Two bosons and an impurity in a one-dimensional trap

Two identical bosons A of mass 1 and an atom B of mass 1 move on a continuous line, each in a harmonic trap with ħ = ω = 1. Pairs repel by gδ(x − x′), with g(AA) = 3 and g(AB) = 5. E is the third level of odd parity of the internal motion, without the centre of mass's ½.

Bounds are rounded outwards (lower ones down, upper ones up). Gaps come from the printed numbers.

In mass-scaled coordinates this is a plane oscillator, where a pair of reduced mass μ makes a δ line of strength γ = g√μ: 3√(1/2) = 2.1213 for AA and 5√(1/2) = 3.5355 for AB. Each ordering fills a wedge of angle φ, with cos²φ = (1/2) × (1/2)/1² = 1/4 (60.00°) for AAB and cos²φ = (1/2) × (1/2)/1² = 1/4 (60.00°) for ABA. Free levels are 2, 4, 4, 6, 6, 6, 8, 8, …, and hard cores on all three pairs give 1 + 360°/60.00° in AAB, so 4 ≤ E ≤ 7.

In the free states with (3, 0) and (1, 2) quanta along and across AA, √π V = 2.1213 × [[1, 0], [0, 1/2]] + 2 × 3.5355 × [[29/128, −0.1218], [−0.1218, 79/128]] ≈ [[3.723, −0.861], [−0.861, 5.425]], with eigenvalues 3.363 and 5.785, so first order estimates 4 + 5.785/√π = 7.264, beyond even the hard-core value.

Weinstein weakens each line by letting it act on only n Hermite modes. With G their free resolvent, each negative eigenvalue of 1/γ + G(ε) is a level lifted above ε. Take ε = 4.73 and the mode x exp(−x²/2), which leaves 3.23 for the motion across. On one line G = Γ(−1.365)/2Γ(−0.865) = −0.17664. Between lines whose directions differ by θ, √π G = Σⱼ C(2j, j) 4⁻ʲ cos²ʲ⁻¹θ (cos²θ − 2j sin²θ)/(2j + 2 − ε):
AA and AB, θ = 60.00°: √(1/4) × [−1/2.73 + (5/8)/0.73 − (33/128)/1.27 − (85/1024)/3.27 − 0.0246/5.27 + …], so the whole series gives G = 0.07210
AB and the other AB, θ = 180° − 60.00°: −√(1/4) × [−1/2.73 + (5/8)/0.73 − (33/128)/1.27 − (85/1024)/3.27 − 0.0246/5.27 + …], so G = −0.07210.
On AA and the normalized sum of the AB modes (whose coupling to AA gains √2), 1/γ + G = [[0.47140 − 0.17664, 0.10196], [0.10196, 0.28284 − 0.17664 − 0.07210]], with eigenvalues −0.0010 and 0.330. Of three free levels under 4.73, two can stay, so E ≥ 4.73. At 4.78, [[0.332, 0.079], [0.079, 0.087]] lifts zero of three, too few.

Rayleigh–Ritz with polynomials in each wedge's polar coordinates gives upper bounds. Gaps are relative to the shift from 4, about 1.71.
n | trial functions | lower | upper | gap | time
1 | hard cores | 4.73 | 7.00 | 133% | 70 ms
2 | 12 | 5.65 | 6.37 | 42% | 50 ms
4 | 40 | 5.7092 | 5.7107 | 0.088% | 60 ms
8 | 84 | 5.7093384 | 5.7093404 | 0.00012% | 70 ms
16 | 180 | 5.70934009 | 5.70934019 | 5.8×10⁻⁶% | 0.14 s
So 5.70934009 ≤ E ≤ 5.70934019. Eight modes give 5.139 without AA (whose trial ⟨V⟩ is 0.326) and 4.599 without AB (whose trial ⟨V⟩ is 0.493).

The same methods enclose the other low levels of this symmetry.
level | free | bounds (lower at n = 8) | all cores hard
lowest | 2 | [3.141794, 3.141850] | 1 + 180°/60.00° ≈ 4.000 in AAB
second | 4 | [5.04257, 5.04279] | 3 + 180°/60.00° ≈ 6.000 in AAB
fourth | 6 | [6.611584, 6.611588] | 1 + 360°/60.00° ≈ 7.000 in ABA
fifth | 6 | [6.97055, 6.97105] | 5 + 180°/60.00° ≈ 8.000 in AAB
sixth | 6 | [7.630520, 7.630533] | 3 + 360°/60.00° ≈ 9.000 in AAB

Scaling all couplings:
g(AA), g(AB) | lower at n = 16 | upper
0.3, 0.5 | 4.3027958 | 4.3027959
1.5, 2.5 | 5.1437153 | 5.1437154
6, 10 | 6.2246104 | 6.2246106
30, 50 | 6.8259578 | 6.8259579